Exactly solvable pieces for the spin-2 Heisenberg model on the rhombus-decorated Union Jack lattice, J = (1/3, 1, −1)

Spins 2 sit on the infinite Union Jack lattice with every bond replaced by two paths of two bonds. Its 2D cell has 14 sites (A, B, C1 to C4, D1 to D8), and C1(−1,0) is C1 shifted by (−1,0) cells. Each cell's 24 bonds form three symmetry classes:
class 1, J₁ = 1/3: A–C1, A–C1(−1,0), A–C2, A–C2(0,1), A–C3, A–C3(0,−1), A–C4, A–C4(1,0) (making a connected net)
class 2, J₂ = 1: A–D1, A–D2(−1,0), A–D3(−1,0), A–D4(−1,−1), A–D5(0,−1), A–D6(0,−1), A–D7, A–D8 (making eight-arm stars)
class 3, J₃ = −1: B–D1, B–D2, B–D3, B–D4, B–D5, B–D6, B–D7, B–D8(1,1) (making eight-arm stars)
H = Σ J Sᵢ·Sⱼ counts each bond once, with ħ = 1. Bound the ground-state energy per site, e.

Decimal bounds are rounded outwards (lower ones down, upper ones up). Gaps and percentages come from the printed numbers.

Let cₖ be the mean of ⟨S·S⟩ over class k. The classes have 4/7, 4/7 and 4/7 bonds per site, so e = (4/21)c₁ + (4/7)c₂ − (4/7)c₃. An operator inequality on a small piece, averaged over its symmetry copies, constrains c₁, c₂ and c₃ in any state. Minimizing e under such constraints gives a lower bound. A piece's sites are numbered as listed, and a sum of spins shares its letter with its quantum number.

Single bonds allow −6 ≤ c₁, c₂, c₃ ≤ 4, so e ≥ −48/7, with the optimum c = (−6, −6, 4).

Stars.
(a) On the eight-arm star {A, D1, D7, D8, D2(−1,0), D3(−1,0), D5(0,−1), D6(0,−1), D4(−1,−1)}, K = S₂+…+S₉ and T = S₁+K give S₁·K = (1/2)T(T+1) − (1/2)K(K+1) − 3, with minimum −34 at (K, T) = (16, 14) (next −32 at (15, 13), then −30 at (14, 12)). Its eight bonds of class 2 give 8c₂ ≥ −34, which the last optimum's −48 violates.
(b) On the 16-arm star {A, C1, C2, C3, C4, D1, D7, D8, C1(−1,0), C2(0,1), C3(0,−1), C4(1,0), D2(−1,0), D3(−1,0), D5(0,−1), D6(0,−1), D4(−1,−1)}, K = S₂+…+S₁₇ and T = S₁+K give S₁·K = (1/2)T(T+1) − (1/2)K(K+1) − 3, with minimum −66 at (K, T) = (32, 30) (next −64 at (31, 29), then −62 at (30, 28)). Its eight class-1 and eight class-2 bonds give 8c₁ + 8c₂ ≥ −66, which the last optimum's −96 violates.
By c₃ ≤ 4, (a) and (b), e = (4/7)(−c₃) + (1/21)(8c₂) + (1/42)(8c₁ + 8c₂) ≥ −16/7 − 34/21 − 11/7 = −115/21, now at c = (−4, −17/4, 4).

Complete multipartite pieces.
(c) On the square {A, A(1,0), C1, C4(1,0)} (opposite corners first), K = S₁+S₂, L = S₃+S₄ and T = K+L give K·L = (1/2)T(T+1) − (1/2)L(L+1) − (1/2)K(K+1), with minimum −20 at (K, L, T) = (4, 4, 0) (next −19 at (4, 4, 1)). Its four bonds of class 1 give 4c₁ ≥ −20, which the last optimum's −16 satisfies.
They gain nothing, as c = (−4, −17/4, 4) still satisfies both inequalities kept for these pieces. The other is 2c₂ + 2c₃ ≥ −20, from equal weights on the square {A, B, D1, D7} (opposite corners first).

Trial states give upper bounds.
Put B, C1, C2, C3, C4, D1, D2, D3, D4, D5, D6, D7 and D8 down and A up in every cell. Then 8 of 8, 8 of 8 and 0 of 8 bonds are antiparallel, so c = (−4, −4, 4) and e ≤ −16/3 < −5.3333.
On each antiparallel bond of class 2, with i up and j down, now apply exp(−2iθ SˣᵢSʸⱼ), and write s = sin θ, u = cos θ. These gates commute, and a partner of spin S shortens a site's mean spin by u^(2S). Summing 2S over a site's partners gives m = 32 (A), 0 (B, C1, C2, C3, C4) and 4 (D1, D2, D3, D4, D5, D6, D7, D8). With g = uᵐ⁻¹, a gated bond's ⟨S·S⟩ is multiplied by gᵢgⱼ + s(gᵢ + gⱼ), and any other's by u^(2S) for each partner that its ends don't share:
  c₁ = −4u³²
  c₂ = −4u³⁴ − 4su³ − 4su³¹
  c₃ = 4u⁴
At s = 0.04, c ≈ (−3.8988, −4.2083, 3.9872) and e ≤ −5.4257.

Each row keeps the pieces above it, except in the last column. Gaps run from the exact fractions above to the −5.4257 of the gated state, relative to its magnitude.
pieces added | inequalities kept for these pieces (the strongest for each left side) | e ≥ | gap | e ≥ from these and single bonds
single bonds | 6 | −6.8572 | 26% | −6.8572
stars | 5 | −5.4762 | 0.93% | −5.4762
complete multipartite pieces | 2 | −5.4762 | 0.93% | −6.6667
The last column also rests on:
  for complete multipartite pieces, e = (4/7)c₂ + (4/7)(−c₃) + (1/21)(4c₁) ≥ −24/7 − 16/7 − 20/21 = −20/3
Of the inequalities kept in all rows together, three aren't printed above, as no bound in the table needs them.

So −5.4762 ≤ e ≤ −5.4257. The gated state leaves slack 0.0128 in c₃ ≤ 4, 0.3336 in (a) and 1.1432 in (b). Multiplied by 4/7, 1/21 and 1/42, that is 14%, 31% and 54% of the gap of 0.0505 (99% in all, owing to rounding). With e ≤ −5.4257, single bonds and the lettered inequalities force −4.133 ≤ c₁ ≤ −3.734; −4.250 ≤ c₂ ≤ −4.117; c₃ ≥ 3.911. Separable pairs have c₂ ≥ −4, so there are entangled bonds in class 2.

Varying J₁ alone also uses:
  8c₁ ≥ −34, from equal weights on the eight-arm star {A, C1, C2, C3, C4, C1(−1,0), C2(0,1), C3(0,−1), C4(1,0)}
The bound is then a broken line:
J₁ | optimal c | e ≥
0 to 1 | (−4, −17/4, 4) | −33/7 − (16/7)J₁
1 to 2 | (−17/4, −4, 4) | −32/7 − (17/7)J₁